Ground-state bootstrap of a chain of double wells

On the whole of ℝ³, with ħ = 1, H = ½(p_x² + p_y² + p_z²) + V and
  V = −0.5(x² + y² + z²) + 0.25(x⁴ + y⁴ + z⁴) + 2(y − z)² + 0.1(x − y)⁴.
Bound the ground energy E₀ on both sides.

Bounds, including derived ones, are rounded outwards (lower ones down, upper ones up). Widths and growth factors come from the printed numbers, and keep two significant digits.

Expanded, V = 0.35x⁴ − 0.4x³y + 0.6x²y² − 0.4xy³ + 0.35y⁴ + 0.25z⁴ − 0.5x² + 1.5y² − 4yz + 1.5z². The ground state is invariant under (x, y, z) → (−x, −y, −z). The partial derivatives of V are
  V_x = 1.4x³ − 1.2x²y + 1.2xy² − 0.4y³ − x
  V_y = −0.4x³ + 1.2x²y − 1.2xy² + 1.4y³ + 3y − 4z
  V_z = z³ − 4y + 3z
Stationarity, ⟨[H, O]⟩ = 0, gives
  O = xp_x: ⟨p_x²⟩ = 1.4⟨x⁴⟩ − 1.2⟨x³y⟩ + 1.2⟨x²y²⟩ − 0.4⟨xy³⟩ − ⟨x²⟩
  O = yp_y: ⟨p_y²⟩ = −0.4⟨x³y⟩ + 1.2⟨x²y²⟩ − 1.2⟨xy³⟩ + 1.4⟨y⁴⟩ + 3⟨y²⟩ − 4⟨yz⟩
  O = zp_z: ⟨p_z²⟩ = ⟨z⁴⟩ − 4⟨yz⟩ + 3⟨z²⟩
  O = xp_y − yp_x: −0.4⟨x⁴⟩ − 0.2⟨x³y⟩ + 0.2⟨xy³⟩ + 0.4⟨y⁴⟩ + 4⟨xy⟩ − 4⟨xz⟩ = 0
  O = xp_z − zp_x: −1.4⟨x³z⟩ + 1.2⟨x²yz⟩ − 1.2⟨xy²z⟩ + ⟨xz³⟩ + 0.4⟨y³z⟩ − 4⟨xy⟩ + 4⟨xz⟩ = 0
So E₀ = ⟨ε⟩, with ε = 1.05x⁴ − 1.2x³y + 1.8x²y² − 1.2xy³ + 1.05y⁴ + 0.75z⁴ − x² + 3y² − 8yz + 3z².

Every state has ⟨O†O⟩ ≥ 0, and the ground state also has ⟨O†[H, O]⟩ ≥ 0, as O cannot lower its energy. For O = ∂_x + W, with a polynomial W, these are ⟨P⟩ ≥ 0 and ⟨N⟩ ≥ 0, where
  P = xV_x + W² − W_x, N = ½V_xx − 2WV_x + 0.5|∇W|², and likewise in the other variables.

From below:
  O = ∂_x + 0.8x − 0.3y − 0.2z: P₁ = 1.4x⁴ − 1.2x³y + 1.2x²y² − 0.4xy³ − 0.36x² − 0.48xy − 0.32xz + 0.09y² + 0.12yz + 0.04z² − 0.8
  O = ∂_y − 0.3x + 1.7y − 1.2z: P₂ = −0.4x³y + 1.2x²y² − 1.2xy³ + 1.4y⁴ + 0.09x² − 1.02xy + 0.72xz + 5.89y² − 8.08yz + 1.44z² − 1.7
  O = ∂_z − 0.2x − 1.2y + 1.5z: P₃ = z⁴ + 0.04x² + 0.48xy − 0.6xz + 1.44y² − 7.6yz + 5.25z² − 1.5
  ε − 0.5P₁ − 0.5P₂ − 0.5P₃ = 0.35x⁴ − 0.4x³y + 0.6x²y² − 0.4xy³ + 0.35y⁴ + 0.25z⁴ − 0.885x² + 0.51xy + 0.1xz − 0.71y² − 0.22yz − 0.365z² + 2
This equals 1.1 + vᵀGv, where the positive pivots of G's Gaussian elimination show that it is a sum of squares:
  v = (z², yz, y², xz, xy, x², 1), G = [0.25, 0, −0.05, 0, 0.04, −0.03, −0.1825; 0, 0.1, 0, −0.04, 0.01, 0.04, −0.11; −0.05, 0, 0.35, −0.01, −0.2, 0.2, −0.355; 0, −0.04, −0.01, 0.06, −0.04, 0, 0.05; 0.04, 0.01, −0.2, −0.04, 0.2, −0.2, 0.255; −0.03, 0.04, 0.2, 0, −0.2, 0.35, −0.4425; −0.1825, −0.11, −0.355, 0.05, 0.255, −0.4425, 0.9], pivots ≈ 0.25, 0.10, 0.34, 0.044, 0.044, 0.10, 0.013
Hence E₀ ≥ 1.1.

From above:
  O = ∂_x + 1.82x − 0.065y − 0.086z: N₄ = −5.096x⁴ + 4.55x³y + 0.2408x³z − 4.524x²y² − 0.2064x²yz + 1.612xy³ + 0.2064xy²z − 0.052y⁴ − 0.0688y³z + 5.74x² − 1.33xy − 0.172xz + 0.6y² + 1.1620105
  O = ∂_y − 0.065x + 2.62y − 0.399z: N₅ = −0.052x⁴ + 2.252x³y − 0.3192x³z − 6.444x²y² + 0.9576x²yz + 6.47xy³ − 0.9576xy²z − 7.336y⁴ + 1.1172y³z + 0.6x² − 0.81xy − 0.52xz − 13.62y² + 23.354yz − 3.192z² + 5.013913
  O = ∂_z − 0.086x − 0.399y + 2.3z: N₆ = 0.172xz³ + 0.798yz³ − 4.6z⁴ − 0.688xy + 0.516xz − 3.192y² + 20.794yz − 12.3z² + 4.2282985
  −ε − 0.256N₄ − 0.175N₅ − 0.203N₆ = 0.263676x⁴ − 0.3589x³y − 0.0057848x³z + 0.485844x²y² − 0.1147416x²yz − 0.344922xy³ + 0.1147416xy²z − 0.034916xz³ + 0.247112y⁴ − 0.1778972y³z − 0.161994yz³ + 0.1838z⁴ − 0.57444x² + 0.621894xy + 0.030284xz − 0.122124y² − 0.308132yz + 0.0555z² − 2.0332540585
This equals −2.55 + vᵀGv:
  v = (z², yz, y², xz, xy, x², 1), G = [0.1838, −0.080997, −0.107, −0.017458, 0.0613, −0.0788, 0.02775; −0.080997, 0.214, −0.0889486, −0.0613, −0.0281, 0.114, −0.154066; −0.107, −0.0889486, 0.247112, 0.0854708, −0.172461, 0.0356, −0.061062; −0.017458, −0.0613, 0.0854708, 0.1576, −0.1713708, −0.0028924, 0.015142; 0.0613, −0.0281, −0.172461, −0.1713708, 0.414644, −0.17945, 0.310947; −0.0788, 0.114, 0.0356, −0.0028924, −0.17945, 0.263676, −0.28722; 0.02775, −0.154066, −0.061062, 0.015142, 0.310947, −0.28722, 0.5167459415], pivots ≈ 0.18, 0.18, 0.081, 0.12, 0.028, 0.031, 0.024
Hence E₀ ≤ 2.55.

Give weight 1 to x, y and z and weight 2 to each momentum. Both conditions, for all O up to a total weight, and stationarity, for products of two such O, form a semidefinite program in the moments. Its least and greatest ⟨H⟩ bound E₀, and its duals are checked exactly. The width between the bounds is relative to the zero-point energy, E₀ − min V ≈ 2.50.

constraints | free moments | lower | upper | width | seconds
⟨V⟩ with position moments only | 21 | −0.7501 | none | — | 0.03
weight 2, without ⟨O†[H, O]⟩ ≥ 0 | 18 | 1.20 | none | — | 0.02
weight 2 (13 operators) | 18 | 1.20 | 2.23 | 0.41 | 0.04
weight 3 (32 operators) | 52 | 1.7446 | 1.87 | 0.050 | 0.3
weight 4 (71 operators) | 109 | 1.75445 | 1.7587 | 0.0017 | 3
weight 5 (140 operators) | 225 | 1.75456805 | 1.754590 | 8.8×10⁻⁶ | 47

Trial states give E₀ ≤ 2.16 (Hartree product) and E₀ ≤ 1.75456857 (24 oscillator states a variable). The bootstrap's upper bound passes the first at weight 3.

With constraints left out at weight 4, each bound's distance from the opposite end of the best interval, [1.75456805, 1.75456857], grows by the factor in brackets:

restriction | lower | upper
momenta appear in no product | 1.737 (×150) | 2.14 (×93)
no product of two momenta | 1.75382 (×6.3) | 1.7618 (×1.8)
no O above weight 2 mixes three variables | 1.75442 (×1.3) | 1.7599 (×1.3)
⟨O†[H, O]⟩ ≥ 0 only to weight 3, stationarity kept | 1.7446 (×84) | 1.87 (×28)
no O of weight 4 acts on y | 1.7512 (×28) | 1.807 (×13)

The same constraints bound other means. The further columns are uncertified.

mean of | certified at weight 4 | a loose optimum at weight 2, without ⟨O†[H, O]⟩ ≥ 0 | Hartree product state
x² | [0.5658, 0.5710] | 0.9393 | 0.56
y² | [0.4797, 0.4867] | 0.88 | 0.41
z² | [0.5064, 0.5134] | 0.94 | 0.44
xy | [0.1811, 0.1881] | 0.50 | 0.14
yz | [0.3225, 0.3297] | 0.73 | 0.19
xz | [0.1570, 0.1642] | 0.48 | 0.14
x⁴ | [0.8189, 0.8279] | 0.9595 | 0.80
p_x² | [0.5378, 0.5413] | 0.39 | 0.57

The loose optimum has ⟨x⁴⟩/⟨x²⟩² = 1.09, while the true ratio is in [2.511, 2.587]. The covariance of x and y is in [0.1811, 0.1881], so they are correlated. The variance of x is at least 0.565, so the dipole sum rule makes its polarizability at least 4 × 0.565² ≥ 1.276.